Linear HHeH³⁺ along a magnetic field of 2.4e8 T

Nuclei of charges 1, 2 and 1 are fixed on the z axis at −0.9, 0 and 0.9, at distances r₁, r₂ and r₃ from the electron. In atomic units the nonrelativistic electron has H = ½(p + A)² − 500 − 1/r₁ − 2/r₂ − 1/r₃, with A = 500(−y, x, 0), so B = 1000, and the lowest Landau level is at 0. In the 3D continuum, enclose E, the lowest level with L_z = −3.

Bounds, including those on constants and percentages, are rounded outwards (lower ones down, upper ones up), as are the least and greatest depths. Gaps and percentages come from the printed numbers.

A share 0.022 of p²/2 holds the united charge's level n = 4 at −0.5/0.022, and lowers the Landau level by 2000(1 − √0.978) ≈ 22.1, so E ≥ −44.9.

The Landau level n costs 1000n. Let Vₙ(z) be the attraction's element between levels 0 and n. A unit charge at the origin has V₀ = √500·[(15 − 18ζ² + 12ζ⁴ − 8ζ⁶)g + 30ζ − 16ζ³ + 8ζ⁵]/48, with ζ = √500·|z| and g = √π exp(ζ²) erfc ζ. That peaks at (5/16)√(500π) ≤ 12.39, where (Vₙ/V₀)² = 1/16, 9/640 and 5/1024 for n = 1, 2, 3, and falls as 1/|z| − 0.004/|z|³. On n ≥ 1, a computed matrix norm gives 1/r ≤ 0.43n√B, so the attraction uses at most 4·0.43/√1000 ≤ 0.055 of those levels' cost. Completing the square on them puts E between the lowest levels of the 1D wells V₀ (of all the nuclei) and
  W = V₀ + Y/0.945,  Y = Σ Vₙχₙ over all n ≥ 1.
Freezing z gives χₙ = Vₙ/(1000n), and Schur's test allows the smoothed χₙ = (1000n + ½p_z²)⁻¹Vₙ. The table's Y is summed from unrounded Vₙ.
z | axial attraction | V₀ | V₁ | V₂ | frozen Y | smoothed Y
0 | ∞ | 27.0 | 6.20 | 2.9 | 0.044 | 0.038
0.45 | 7.41 | 7.28 | 0.0621 | 0.0013 | 3.9e-6 | 4.0e-6
0.9 | ∞ | 15.2 | 3.10 | 1.5 | 0.011 | 0.0095
0.9225 | 47.2 | 14.5 | 2.71 | 1.2 | 0.0082 | 0.0074
0.945 | 24.9 | 13.2 | 1.97 | 0.71 | 0.0042 | 0.0042
0.99 | 13.7 | 10.6 | 0.917 | 0.21 | 8.7e-4 | 9.7e-4
1.08 | 7.91 | 7.34 | 0.237 | 0.024 | 5.6e-5 | 6.4e-5
1.35 | 4.15 | 4.10 | 0.0222 | 4.5e-4 | 4.9e-7 | 5.1e-7
2.7 | 1.57 | 1.57 | 5.87e-4 | 6.4e-7 | 3.4e-10 | 3.5e-10

The nodes of u″ = −q²u, q² = 2(depth + ε), count the levels below ε. Take ε = −15.3 with the frozen W's greatest depth in each step, and ε = −12 with V₀'s least. Start from u′(0) = 0, by symmetry, and carry q and u′/u unrounded.
z | greatest | q | final u′/u | least | q | final u′/u
0 to 0.03 | 27.1 | 4.86 | −0.713 | 25.1 | 5.12 | −0.792
0.03 to 0.05 | 25.2 | 4.45 | −1.13 | 22.7 | 4.63 | −1.24
0.05 to 0.07 | 22.9 | 3.90 | −1.46 | 20.4 | 4.10 | −1.62
0.07 to 0.09 | 20.5 | 3.22 | −1.72 | 18.3 | 3.55 | −1.93
0.09 to 0.12 | 18.4 | 2.49 | −2.01 | 15.7 | 2.72 | −2.29
0.12 to 0.16 | 15.8 | 1.00 | −2.23 | 13.2 | 1.55 | −2.63
0.16 to 0.2 | 13.3 | 2.00i | −2.28 | 11.4 | 1.10i | −2.88
0.2 to 0.26 | 11.5 | 2.76i | −2.11 | 9.67 | 2.16i | −3.14
0.26 to 0.4 | 9.7 | 3.35i | −0.894 | 7.61 | 2.96i | −3.39
0.4 to 0.8 | 10.7 | 3.03i | 2.19 | 7.04 | 3.15i | −8.42
Beyond 0.8 the depths 15.2 and 0 add a node if u′/u < −0.447 and −4.90. With 0 and 1 nodes in z > 0, −15.3 ≤ E ≤ −12.

With fine steps, and χ₁ to χ_N smoothed and used in the trial f(z)(|0⟩ + Σχₙ|n⟩):
N | lower | upper | gap/binding | seconds
0 | −13.1785 | −13.1693 | 0.070% | 0.7
1 | −13.1781 | −13.1760 | 0.016% | 0.7
3 | −13.1780 | −13.1766 | 0.011% | 0.7
10 | −13.1780 | −13.1767 | 0.0099% | 0.7
40 | −13.1780 | −13.1767 | 0.0099% | 0.7
Relative gaps use the electron's binding energy at the best upper bound, 13.1767, or about 359 eV. The adiabatic approximation, which keeps V₀ alone, has its level between −13.1700 and −13.1693. So the fine steps account for a gap of at most 0.0054%, and that approximation misses between 0.050% and 0.067% of the binding. The binding energy is overstated 3.4 times by the shared kinetic energy.

The adiabatic state has ⟨V₀⟩ ≈ 16.0 and √⟨z²⟩ ≈ 0.247 (uncertified), and rms distance from the axis √(8/1000) ≈ 0.0894.

At spacing R the nuclei repel with (9/2)/R:
R | E from | to | total from | to
0.225 | −20.789 | −20.786 | −0.789 | −0.786
0.45 | −16.448 | −16.446 | −6.448 | −6.446
0.675 | −14.251 | −14.249 | −7.585 | −7.582
0.9 | −13.178 | −13.176 | −8.178 | −8.176
1.35 | −12.279 | −12.277 | −8.946 | −8.943
1.8 | −11.883 | −11.881 | −9.383 | −9.381
3.6 | −11.313 | −11.311 | −10.063 | −10.061
These points don't bracket a minimum. A lone He⁺ with L_z = −3 has its lowest level between −10.756 and −10.754, below every total here.